Effective mass along ∇x from the ground state's density, in a simple cubic lattice with space group Pn3̄m

In the infinite continuum, H = −∇² + (∇²√ρ)/√ρ has ground state √ρ, where

ρ = 1 + 0.3 C₁
C₁ = sin 2x sin 2y cos z + cyclic

For small k along ∇x the lowest band is φ|k|². Bound φ = m/m*, which is also a mean-field condensate's superfluid fraction at this density. “+ cyclic” adds the two images, under x → y → z → x, of all the terms before it in its sum.

Bounds are rounded outwards (lower ones down, upper ones up). Percentages come from the printed numbers.

For periodic u, the state √ρ exp(iκ(x + u)) has energy κ²J, where J = ⟨ρ|∇(x + u)|²⟩ is a mean over the cell. The best u is exact to order κ², so φ = min J. Subdividing the cell proves 0.33 ≤ ρ ≤ 1.67, so φ ≥ 0.33. By Cauchy–Schwarz, any conserved current also gives a lower bound. A uniform one gives φ ≥ 1/⟨1/ρ⟩ ≥ 0.95, and straight streamlines (Leggett) the mean of each line's harmonic mean, φ ≥ 0.96. At fixed x, ρ averages to 1, so no u(x) improves on φ ≤ 1.

Any u has a residual r = ∇·ρ∇(x + u), and correcting it would lower J by exactly ⟨r (−∇·ρ∇)⁻¹ r⟩. Replacing ρ there by its extremes puts the minimum between J − R/0.33 and J − R/1.67, where R = ⟨r (−∇²)⁻¹ r⟩. These 20 waves are needed, with −∇²f = tf:

wave | t | mean square
f₁ = cos 2x sin 2y cos z + cos 2x cos y sin 2z | 9 | 1/4
f₂ = sin x sin 2y sin 2z | 9 | 1/8
f₃ = cos x sin y + cos x sin z | 2 | 1/2
f₄ = sin 2x | 4 | 1/2
f₅ = cos 3x sin y + cos 3x sin z | 10 | 1/2
f₆ = cos x sin 3y + cos x sin 3z | 10 | 1/2
f₇ = sin 4x | 16 | 1/2
f₈ = sin 4x sin y sin z | 18 | 1/8
f₉ = cos 3x sin 3y + cos 3x sin 3z | 18 | 1/2
f₁₀ = cos x cos 4y sin z + cos x sin y cos 4z | 18 | 1/4
f₁₁ = sin 4x cos 2y + sin 4x cos 2z | 20 | 1/2
f₁₂ = sin 2x cos 4y + sin 2x cos 4z | 20 | 1/2
f₁₃ = sin 4x sin 3y sin z + sin 4x sin y sin 3z | 26 | 1/4
f₁₄ = cos 3x cos 4y sin z + cos 3x sin y cos 4z | 26 | 1/4
f₁₅ = cos x cos 4y sin 3z + cos x sin 3y cos 4z | 26 | 1/4
f₁₆ = sin 4x cos 4y + sin 4x cos 4z | 32 | 1/2
f₁₇ = sin 4x sin 3y sin 3z | 34 | 1/8
f₁₈ = cos 3x cos 4y sin 3z + cos 3x sin 3y cos 4z | 34 | 1/4
f₁₉ = sin 4x cos 4y cos 2z + sin 4x cos 2y cos 4z | 36 | 1/4
f₂₀ = sin 2x cos 4y cos 4z | 36 | 1/8

∇x·∇C₁ = 2 f₁ − f₂. So u = 0 has r = 0.6 f₁ − 0.3 f₂ and R = 0.6²×(1/4)/9 + 0.3²×(1/8)/9 ≈ 0.01125, giving 0.965 ≤ φ ≤ 0.994. Next vary u in f₁ and f₂.

−∇·(C₁∇f₁) = (1/8) f₃ + (5/8) f₅ + (5/8) f₆ + 2 f₇ + (9/4) f₈ + (9/8) f₉ − (9/8) f₁₀ + (5/4) f₁₁ + (13/4) f₁₃ − (13/8) f₁₄ − (13/8) f₁₅ − 2 f₁₆ + (17/4) f₁₇ − (17/8) f₁₈ − (9/4) f₁₉
−∇·(C₁∇f₂) = (1/8) f₃ + (1/4) f₄ − (5/8) f₅ + (5/8) f₆ − (9/8) f₉ − (9/8) f₁₀ − (5/4) f₁₂ + (13/8) f₁₄ − (13/8) f₁₅ + (17/8) f₁₈ + (9/4) f₂₀

With coefficients c₁ and c₂, J = 1 − 0.3 c₁ + 0.075 c₂ + 2.25 c₁² + 1.125 c₂². Near its minimum, u = 0.067 f₁ − 0.033 f₂ has J ≈ 0.988750 and
r = −0.003 f₁ − 0.003 f₂ − 0.001275 f₃ + 0.002475 f₄ − 0.01875 f₅ − 0.006375 f₆ − 0.0402 f₇ − 0.045225 f₈ − 0.03375 f₉ + 0.011475 f₁₀ − 0.025125 f₁₁ − 0.012375 f₁₂ − 0.065325 f₁₃ + 0.04875 f₁₄ + 0.016575 f₁₅ + 0.0402 f₁₆ − 0.085425 f₁₇ + 0.06375 f₁₈ + 0.045225 f₁₉ + 0.022275 f₂₀.
Then R ≈ 0.000303 (its largest parts being 17% from f₇, 14% from f₁₃ and 10% from f₉), so 0.98783 ≤ φ ≤ 0.98857. The best u has the symmetry of ∇x·∇ρ, and all such waves up to a cutoff give:

symmetrized waves in u | J ≤ | φ ≥ | φ ≤ | width/(1 − φ) | time
9 with t ≤ 9 | 0.98875 | 0.98784 | 0.98857 | 6.3% | 9 ms
22 with t ≤ 17 | 0.98868 | 0.98796 | 0.98854 | 5.0% | 3 ms
49 with t ≤ 29 | 0.98854 | 0.98820 | 0.98848 | 2.4% | 12 ms
109 with t ≤ 51 | 0.988418 | 0.988402 | 0.988415 | 0.11% | 16 ms
245 with t ≤ 89 | 0.98841163 | 0.98841074 | 0.98841145 | 0.0061% | 43 ms
502 with t ≤ 146 | 0.98841124 | 0.98841118 | 0.98841123 | 0.00043% | 91 ms

So 1.01172464 ≤ m*/m ≤ 1.01172470. Second order in ρ − 1 gives 1 − 0.01125, which is provably too high, by about 2.9% of 1 − φ.

Changing the modulation gives:

ρ | second order | certified φ
1 + 0.15 C₁ | 0.9972 | [0.9971, 0.9972]